Conditions for an energy difference from 2-RDM bounds: 9 electrons in 7 orbitals of the radical [C]#CO

The radical C₂HO (SMILES [C]#CO, with its heavy atoms numbered from the left). Bond lengths in Å: C1–C2 1.23; C2–O 1.30. We keep 9 electrons in 7 localized ROHF/6-31G* orbitals of the doublet, and freeze the other 12. Filled in the mean field: 1 = σ(C2–O), 2 = sp(O), 3 = π(C2–O), 4 = sp(C1). Half filled: 5 = π(C1–C2). Empty: 6 = π*(C1–C2), 7 = σ*(C2–O).

H = Σ h_pq E_pq + ½ Σ (pq|rs)(E_pq E_rs − δ_qr E_ps), where E_pq = a_p†a_q + b_p†b_q, and a and b annihilate up and down electrons. Our bounds are for this finite model, defined by these rounded integrals, with h_pq = h_qp, (pq|rs) = (qp|rs) = (rs|pq) and all others zero. Repulsion integrals under 15 were replaced by their mean field. All energies are in millihartree.
h11 = −5281, h22 = −4763, h33 = −4510, h44 = −2680, h55 = −3166, h66 = −2846, h77 = −3839, h12 = −292, h14 = 17, h15 = 1, h16 = −23, h17 = 521, h23 = 5, h24 = −5, h25 = −1, h27 = 71, h34 = 9, h35 = 291, h36 = −165, h45 = 99, h46 = 13, h47 = 110, h56 = 366, h57 = −2, h67 = 102
(11|11) = 872, (11|22) = 596, (11|33) = 649, (11|44) = 227, (11|55) = 386, (11|66) = 388, (11|77) = 758, (22|22) = 885, (22|33) = 663, (22|44) = 177, (22|55) = 293, (22|66) = 277, (22|77) = 567, (33|33) = 688, (33|44) = 197, (33|55) = 331, (33|66) = 318, (33|77) = 593, (44|44) = 630, (44|55) = 396, (44|66) = 456, (44|77) = 247, (55|55) = 469, (55|66) = 471, (55|77) = 411, (66|66) = 509, (66|77) = 414, (77|77) = 723
(12|12) = 35, (13|13) = 70, (16|16) = 15, (17|17) = 182, (23|23) = 71, (27|27) = 38, (35|35) = 53, (36|36) = 33, (37|37) = 31, (45|45) = 35, (46|46) = 64, (56|56) = 125, (57|57) = 18, (67|67) = 26
(11|12) = 18, (11|16) = 23, (11|17) = −88, (11|27) = −51, (11|35) = −50, (11|45) = −25, (11|46) = 16, (11|47) = −26, (11|56) = −124, (22|12) = 41, (22|17) = −162, (22|27) = 15, (22|35) = −118, (22|36) = 76, (22|45) = −18, (22|47) = −21, (22|56) = −86, (33|12) = 24, (33|17) = −133, (33|35) = −103, (33|36) = 59, (33|45) = −21, (33|47) = −21, (33|56) = −99, (44|17) = 32, (44|35) = 39, (44|45) = 31, (44|46) = −34, (44|47) = 28, (44|56) = 124, (55|17) = 48, (55|27) = −25, (55|35) = 44, (55|36) = −26, (66|17) = 60, (66|27) = −28, (66|35) = 48, (66|36) = −30, (66|56) = 19, (77|16) = 16, (77|17) = −43, (77|27) = −41, (77|35) = −30, (77|45) = −24, (77|46) = 18, (77|47) = −22, (77|56) = −124
(12|17) = −25, (12|27) = −22, (13|23) = 35, (13|37) = −22, (13|57) = 25, (13|67) = −27, (16|67) = 16, (17|35) = 72, (17|36) = −58, (23|25) = −25, (23|26) = 19, (23|37) = −15, (35|36) = −38, (36|56) = 19, (45|46) = 33, (45|56) = 24, (46|56) = −17, (57|67) = −20

Let Δ be the energy of the lowest quartet with 9 electrons less that of the lowest doublet with 9, which is a spin gap within these orbitals. The difference of two lower bounds only estimates Δ. A rigorous window takes each lower bound against the other state's upper bound, so its width is the sum of the two gaps. Which conditions narrow it? The variational 2-RDM (two-electron reduced density matrix) lower bound, or bootstrap, is a semidefinite program. Its unknowns are the one- and two-body moments (expectation values), and it minimizes ⟨H⟩ under conditions that the true state meets. The moments that it finds, the minimizer, need not be those of any state. They can be taken real, and averaged over spin rotations. For an open shell, averaging over rotations makes the program smaller but the bound weaker. We start with the sum rules ⟨N⟩ = 9, ⟨E_pq N⟩ = 9⟨E_pq⟩ and ⟨S²⟩ = ¾ for the doublet, or ⟨N⟩ = 9, ⟨E_pq N⟩ = 9⟨E_pq⟩ and ⟨S²⟩ = 15/4 for the quartet, and with ⟨O†O⟩ ≥ 0 for every O that removes two electrons (the P condition), adds two (Q) or moves one (G). At each step we try further conditions, going on to larger ones, up to a limit, if none gains much. We shortlist them by their results, and from that list keep for both states the cheapest that narrows the window at least three quarters as much as the best. Where a cost differs between the states we give the larger.

For orbital 1, say, α1 = a1†a1, β1 = b1†b1, α1′ = 1 − α1, n1 = E11, m1 = 2 − n1, q1 = n1 − 1, S1 is its spin, and z1, s1 and d1 project on zero, single and double occupation. Numbers are computed in floating point unless they are called proved. Proved bounds are rounded outwards. Unproved energies and gains can be off by 1 in their last digit, as we round them so that they add up. Working uses the printed numbers, an expectation value given without working uses the unrounded moments, and a 0 may be a small number rounded.

The upper bounds come from trial states. Their main configurations are given as the number of electrons in each orbital, with their weights rounded down.
With 9 electrons, the lowest doublet eigenvector is at −22190.369, with 2222100 93.4%, 2221200 2.7%, 2221110 1.1%, 2220120 0.58%, 0222102 0.42%, 1212201 0.33%.
With 9 electrons, the lowest quartet eigenvector is at −21934.856, with 2221110 94.4%, 2221101 3.4%, 0221112 0.43%, 1211211 0.32%, 2221011 0.24%, 2121111 0.16%.
They put Δ at 255.513.

Step 1. P, Q and G leave gaps of 7.171 and 6.117. So the difference of the two lower bounds has an error of +1.054, and the window on Δ has width 13.288.

We look at the doublet. We show a few of the moments, rounded, in units of 10⁻⁴. We mostly pick ones that differ a lot from the trial state's, or that a test below depends on.
moment | meaning | trial state | minimizer
d6 | π*(C1–C2) doubly occupied | 82 | 191
m4 | holes in sp(C1) | 585 | 832
q5 | excess electrons in π(C1–C2) | 353 | 576
S1·S5 | spin correlation of σ(C2–O) and π(C1–C2) | 0 | 22
S4·S6 | spin correlation of sp(C1) and π*(C1–C2) | 26 | 38
S5·S7 | spin correlation of π(C1–C2) and σ*(C2–O) | 0 | 22
E65² | a pair from π(C1–C2) to π*(C1–C2) | −142 | −447
Against the trial state, the minimizer changes the terms of H that move no electrons by +14.32. Among the others, it saves most on moving a pair from π(C1–C2) to π*(C1–C2) (−3.81), then an electron from π(C1–C2) to π*(C1–C2) (−3.29), then a pair from sp(C1) to π*(C1–C2) (−1.78).

To find the numbered tests, we scan thousands of simple inequalities at the minimizer, and pick a few that it breaks, favouring short ones with a large estimated gain.

(1) X = β1′ + β5 + α7 − α1′ − β7 takes integer values, so X(X − 1) ≥ 0.
⟨½X(X − 1)⟩ = ⟨α1′ + β7 − α1′β1′ − α1′β5 + β1′β5 − α1′α7 + β1′α7 + α1′β7 − β1′β7 + β5α7 − β5β7 − α7β7⟩ = 92 + 107 − 52 − 60 + 45 − 91 + 54 + 54 − 91 + 51 − 66 − 66 = −23, which is impossible. The trial state gives 4.3. Mixing in 23/27.3 ≈ 84% of the trial state would repair it, so alone it can close at most that much of the gap.

(2) The spin of sp(C1) can couple to π*(C1–C2) only while that holds one electron, and S4·S6 is −¾ in a singlet and ¼ in a triplet. So S4·S6 ≤ ¼ s6.
⟨¼ s6 − S4·S6⟩ = ¼(73) − 38 = −19.75, which is impossible. The trial state gives 22.2. So alone it can close at most 19.75/41.95 ≈ 47% of the gap.

We look at the quartet.
moment | meaning | trial state | minimizer
q4 | excess electrons in sp(C1) | 31 | 232
s4 | sp(C1) singly occupied | 9966 | 9760
z1 | σ(C2–O) empty | 44 | 68
S1·S4 | spin correlation of σ(C2–O) and sp(C1) | 2 | 48
E71² | a pair from σ(C2–O) to σ*(C2–O) | −1278 | −1590
Against the trial state, the minimizer changes the terms of H that move no electrons by +8.87. Among the others, it saves most on moving a pair from σ(C2–O) to σ*(C2–O) (−5.69), then two electrons from σ(C2–O) and π(C2–O) to π*(C1–C2) and σ*(C2–O) (−2.18), then two electrons from σ(C2–O) and π(C2–O) to π(C1–C2) and σ*(C2–O) (−1.98).

(3) W = S1·S7 − 3 S1·S4 vanishes unless σ(C2–O) has an unpaired electron. If only orbital 7 has one too, W ≥ −¾, and if only 4 has, W ≥ −¾. If both have, W is −½ in the quartet and ½ ± ½√13 in the doublets. So, rounding down, W ≥ −(11/8) s1.
⟨(11/8) s1 + S1·S7 − 3 S1·S4⟩ = (11/8)(89) + (−44) − 3(48) ≈ −66, which is impossible. The trial state gives 44. So alone it can close at most 66/110 ≈ 60% of the gap.

Erdahl's T1 condition is ⟨O†O + OO†⟩ ≥ 0 for any sum O of products of three annihilators. The three-body terms cancel. T2 is like T1, but for products of a creator followed by two annihilators. T2′ extends T2 by letting each of its two squares add its own single annihilators, on any of the same orbitals, to O. Braces limit O to some orbitals. Three sets in braces give the orbitals for each of O's three factors. We can ask that a few orbitals have a positive reduced density matrix, with only the electron numbers and spins that the other orbitals can complete. Its higher moments are new unknowns, shared with any other condition on those orbitals.
A condition's cost is its number of Lagrange multipliers: one for an equation or inequality, and r(r + 1)/2 for each spin block with r rows, which makes 3724 for P, Q and G. Its gain is the rise in the bound when we add it and solve again.
To search for good orbitals for a type of condition, we estimate the gains of many choices for one state, solve with up to three of the most promising, and list the best for that state. Other candidates may just take the orbitals of a numbered test. In all we solve with 21 conditions, and list 11.
condition | cost | doublet's gain | quartet's gain | error | width
(1) alone | 1 | 0.081 | 0.000 | +0.973 | 13.207
(2) alone | 1 | 0.149 | 0.000 | +0.905 | 13.139
(3) alone | 1 | 0.000 | 0.215 | +1.269 | 13.073
density matrix of {4,6} | 15 | 0.392 | 0.000 | +0.662 | 12.896
T1 on {4,5,6} | 37 | 1.256 | 0.000 | −0.202 | 12.032
density matrix of {4,5,6} | 104 | 3.439 | 0.495 | −1.890 | 9.354
density matrix of {1,5,7} | 104 | 0.175 | 0.622 | +1.501 | 12.491
T1 on {3,4,5}{4,5,6}{4,5,6} | 163 | 2.062 | 0.070 | −0.938 | 11.156
(3) for every choice of orbitals | 210 | 0.080 | 0.355 | +1.329 | 12.853
T1 on {1,4,6,7} | 220 | 0.045 | 1.478 | +2.487 | 11.765
T2′ on {4,5,6} | 606 | 2.778 | 0.000 | −1.724 | 10.510
We keep the density matrix of {4,5,6}, and the gaps become 3.732 and 5.622. The window is narrower, but the two errors cancel less well than before.

Step 2. The quartet has the larger gap.
moment | meaning | trial state | minimizer
q4 | excess electrons in sp(C1) | 31 | 220
s4 | sp(C1) singly occupied | 9966 | 9773
S1·S6 | spin correlation of σ(C2–O) and π*(C1–C2) | 4 | 41
S4·S7 | spin correlation of sp(C1) and σ*(C2–O) | 95 | 142
E71² | a pair from σ(C2–O) to σ*(C2–O) | −1278 | −1571

The negative eigenvalues of the whole T1 matrix, over spin orbitals, add up to −524 in those units, with most weight on products of the orbitals 147 (21%), 167 (17%), 157 (15%) and 557 (4%). Those of T2 add up to −1665, led by 6†17 (7%), 4†17 (6%), 5†17 (5%) and 7†67 (5%).

(4) The spin of π*(C1–C2) can couple to σ(C2–O) only while that holds one electron. So S1·S6 ≤ ¼ s1.
⟨¼ s1 − S1·S6⟩ = ¼(85) − 41 = −19.75, which is impossible. The trial state gives 11.7.

(5) This tests the spins and occupations of σ(C2–O), sp(C1) and σ*(C2–O) with the T2 operators u = a4†a1a7, v = b4†a1b7 and w = b4†b1a7, writing (u,v) for ⟨u†v + vu†⟩.
(u,u) = ⟨α1α4′α7 + α1′α4α7′⟩ = ⟨α7 + α1′α4 − α1′α7 − α4α7⟩ = 321 + 52 − 103 − 217 = 53
(v,v) = ⟨α1β4′β7 + α1′β4β7′⟩ = ⟨β7 + α1′β4 − α1′β7 − β4β7⟩ = 321 + 80 − 76 − 217 = 108
(w,w) = ⟨β1β4′α7 + β1′β4α7′⟩ = ⟨α7 + β1′β4 − β1′α7 − β4α7⟩ = 321 + 52 − 76 − 122 = 175
(u,v) = ⟨a4†b7†b4a7⟩ = −95
(u,w) = ⟨a1†b4†b1a4⟩ = −28
(v,w) = ⟨−a1†b7†b1a7⟩ = −27
For O = 4u + 3v + w, (O,O) = 16(53) + 9(108) + 175 + 24(−95) + 8(−28) + 6(−27) = −671, which is impossible. The trial state gives 629.

We solve with 14 conditions, and list 8.
condition | cost | doublet's gain | quartet's gain | error | width
density matrix of {1,6} | 15 | 0.000 | 0.213 | −1.677 | 9.141
T1 on {1,6,7} | 37 | 0.000 | 0.339 | −1.551 | 9.015
(4) for every choice of orbitals | 42 | 0.000 | 0.650 | −1.240 | 8.704
density matrix of {1,6,7} | 104 | 0.341 | 1.849 | −0.382 | 7.164
T2 on {4,5,6}†{1}{1,6,7} | 141 | 0.189 | 1.333 | −0.746 | 7.832
(5) for every choice of orbitals | 210 | 0.011 | 0.249 | −1.652 | 9.094
T1 on {1,3,5,7} | 220 | 0.121 | 0.081 | −1.930 | 9.152
density matrices of {1,4,7}, {1,5,6} and {1,6,7} | 312 | 0.365 | 2.573 | +0.318 | 6.416
We keep the density matrices of {1,4,7}, {1,5,6} and {1,6,7}, and the gaps become 3.367 and 3.049.

Step 3. The doublet has the larger gap.
moment | meaning | trial state | minimizer
n6n7 | electrons in π*(C1–C2) times electrons in σ*(C2–O) | 37 | 128
q5n7 | excess electrons in π(C1–C2) times electrons in σ*(C2–O) | 41 | 11
S5·S7 | spin correlation of π(C1–C2) and σ*(C2–O) | 0 | 22
E53E63 | electrons from π(C2–O) to π(C1–C2) and from π(C2–O) to π*(C1–C2) | 295 | 443
E71E63 | electrons from σ(C2–O) to σ*(C2–O) and from π(C2–O) to π*(C1–C2) | 1052 | 1164

(6) X = β5 + α7 − α1′ − α2′ takes integer values, so X(X − 1) ≥ 0.
⟨½X(X − 1)⟩ = ⟨α1′ + α2′ + α1′α2′ − α1′β5 − α1′α7 − α2′β5 − α2′α7 + β5α7⟩ = 86 + 9 + 2 − 55 − 85 − 7 − 9 + 48 = −11, which is impossible. The trial state gives 2.4. So alone it can close at most 11/13.4 ≈ 82% of the gap.

Doublet or quartet limits O to that spin.
We solve with 26 conditions, and list 10.
condition | cost | doublet's gain | quartet's gain | error | width
(6) alone | 1 | 0.069 | 0.000 | +0.249 | 6.347
density matrix of {3,5,6} | 104 | 0.376 | 0.068 | +0.010 | 5.972
T2 on {1,7}†{4}{3,4,6,7} | 126 | 0.082 | 0.000 | +0.236 | 6.334
T1 on {3,4,5,6} | 220 | 0.238 | 0.000 | +0.080 | 6.178
T1 on {6,7}{1,3,4}{4,5,6} | 587 | 0.353 | 0.240 | +0.205 | 5.823
T2′ on {4,6,7} | 606 | 0.000 | 0.044 | +0.362 | 6.372
quartet T2 on {3,4,5,6}†{3,5,6,7}{4,5,6,7} | 820 | 0.478 | 0.000 | −0.160 | 5.938
density matrix of {3,4,5,6} | 847 | 1.326 | 0.308 | −0.700 | 4.782
T1 on {3,4,5,6,7} | 875 | 0.447 | 0.130 | +0.001 | 5.839
T1 on {1,3,6}{4,5,7}{1,4,5,6,7} | 1497 | 0.617 | 0.425 | +0.126 | 5.374
We keep the density matrix of {3,4,5,6}, and the gaps become 2.041 and 2.741. The window is narrower, but the two errors cancel less well than before.

Step 4. The quartet has the larger gap.
moment | meaning | trial state | minimizer
q4 | excess electrons in sp(C1) | 31 | 85
s4 | sp(C1) singly occupied | 9966 | 9911
q4n7 | excess electrons in sp(C1) times electrons in σ*(C2–O) | 4 | 78
E71² | a pair from σ(C2–O) to σ*(C2–O) | −1278 | −1338
E71E63 | electrons from σ(C2–O) to σ*(C2–O) and from π(C2–O) to π*(C1–C2) | 453 | 567

We solve with 16 conditions, and list 8.
condition | cost | doublet's gain | quartet's gain | error | width
density matrices of {1,2,3}, {1,2,4}, {1,2,7} and {1,5,7} | 416 | 0.060 | 0.367 | −0.393 | 4.355
density matrices of {1,4,5}, {1,5,7}, {4,6,7} and {5,6,7} | 416 | 0.088 | 0.469 | −0.319 | 4.225
T2′ on {1,5,7} | 606 | 0.019 | 0.050 | −0.669 | 4.713
density matrix of {1,5,6,7} | 847 | 0.312 | 0.699 | −0.313 | 3.771
T1 on {1,7}{1,5,6}{2,3,4,5,6,7} | 1516 | 0.215 | 0.757 | −0.158 | 3.810
T1 on {1,2,3,5,6,7} | 2695 | 0.360 | 1.077 | +0.017 | 3.345
T2′ on {1,5,6,7} | 2928 | 0.080 | 0.346 | −0.434 | 4.356
T2′ on {5,6,7}†{2,6,7}{1,4,5,6} | 3882 | 0.037 | 0.465 | −0.272 | 4.280
We keep T1 on {1,2,3,5,6,7}, and the gaps become 1.681 and 1.664.

Step 5. The doublet has the larger gap.
moment | meaning | trial state | minimizer
m4 | holes in sp(C1) | 585 | 663
q5 | excess electrons in π(C1–C2) | 353 | 398
s5 | π(C1–C2) singly occupied | 9607 | 9552
E76 | an electron from π*(C1–C2) to σ*(C2–O) | −37 | −77
E71E53 | electrons from σ(C2–O) to σ*(C2–O) and from π(C2–O) to π(C1–C2) | −823 | −871

We solve with 14 conditions, and list 8.
condition | cost | doublet's gain | quartet's gain | error | width
density matrix of {4,5,6,7} | 847 | 0.329 | 0.343 | +0.031 | 2.673
density matrices of {1,4,6,7} and {4,5,6,7} | 1694 | 0.530 | 0.620 | +0.107 | 2.195
T1 on {1,3,4,5,6,7} | 2695 | 0.172 | 0.183 | +0.028 | 2.990
T1 on {1,2,4,5,6,7} | 2695 | 0.083 | 0.235 | +0.169 | 3.027
T2′ on {4,5,6,7} | 2928 | 0.088 | 0.055 | −0.016 | 3.202
T2 on {1,4,7}†{4,5,7}{1,3,4,5,6} | 3747 | 0.107 | 0.035 | −0.055 | 3.203
all of T1 | 6958 | 0.314 | 0.459 | +0.162 | 2.572
T2′ on {1,4,5,6,7}†{1,4,6,7}{1,4,5,6,7} | 9790 | 0.270 | 0.239 | −0.014 | 2.836
We keep the density matrices of {1,4,6,7} and {4,5,6,7}, and the gaps become 1.151 and 1.044. The window is narrower, but the two errors cancel less well than before.

In one more step we find no promising test that differs much from the earlier ones. We solve with 7 conditions, but the one that we would keep narrows the window by only 13%. We stop without it.

For comparison, P, Q and G would leave 3.033 and 1.606 with all of T1 at a cost of 6958, or 0.471 and 0.315 with all of T2′ at a cost of 74781.

For the member of the multiplet with Sz = S, which S₊ annihilates, instead of the average over rotations, P, Q and G alone would cost 10675 and leave an energy gap of 2.308 for the doublet and 0.172 for the quartet.

For the conditions that we kept, the Lagrange multipliers write H as a constant plus terms with nonnegative expectation values (a sum-of-squares certificate, too long to print). Rounding them and the trial states, checking in exact arithmetic and rounding the result outwards proves −22191.522 ≤ E(doublet) ≤ −22190.369 and −21935.901 ≤ E(quartet) ≤ −21934.856.
So 254.468 ≤ Δ ≤ 256.666.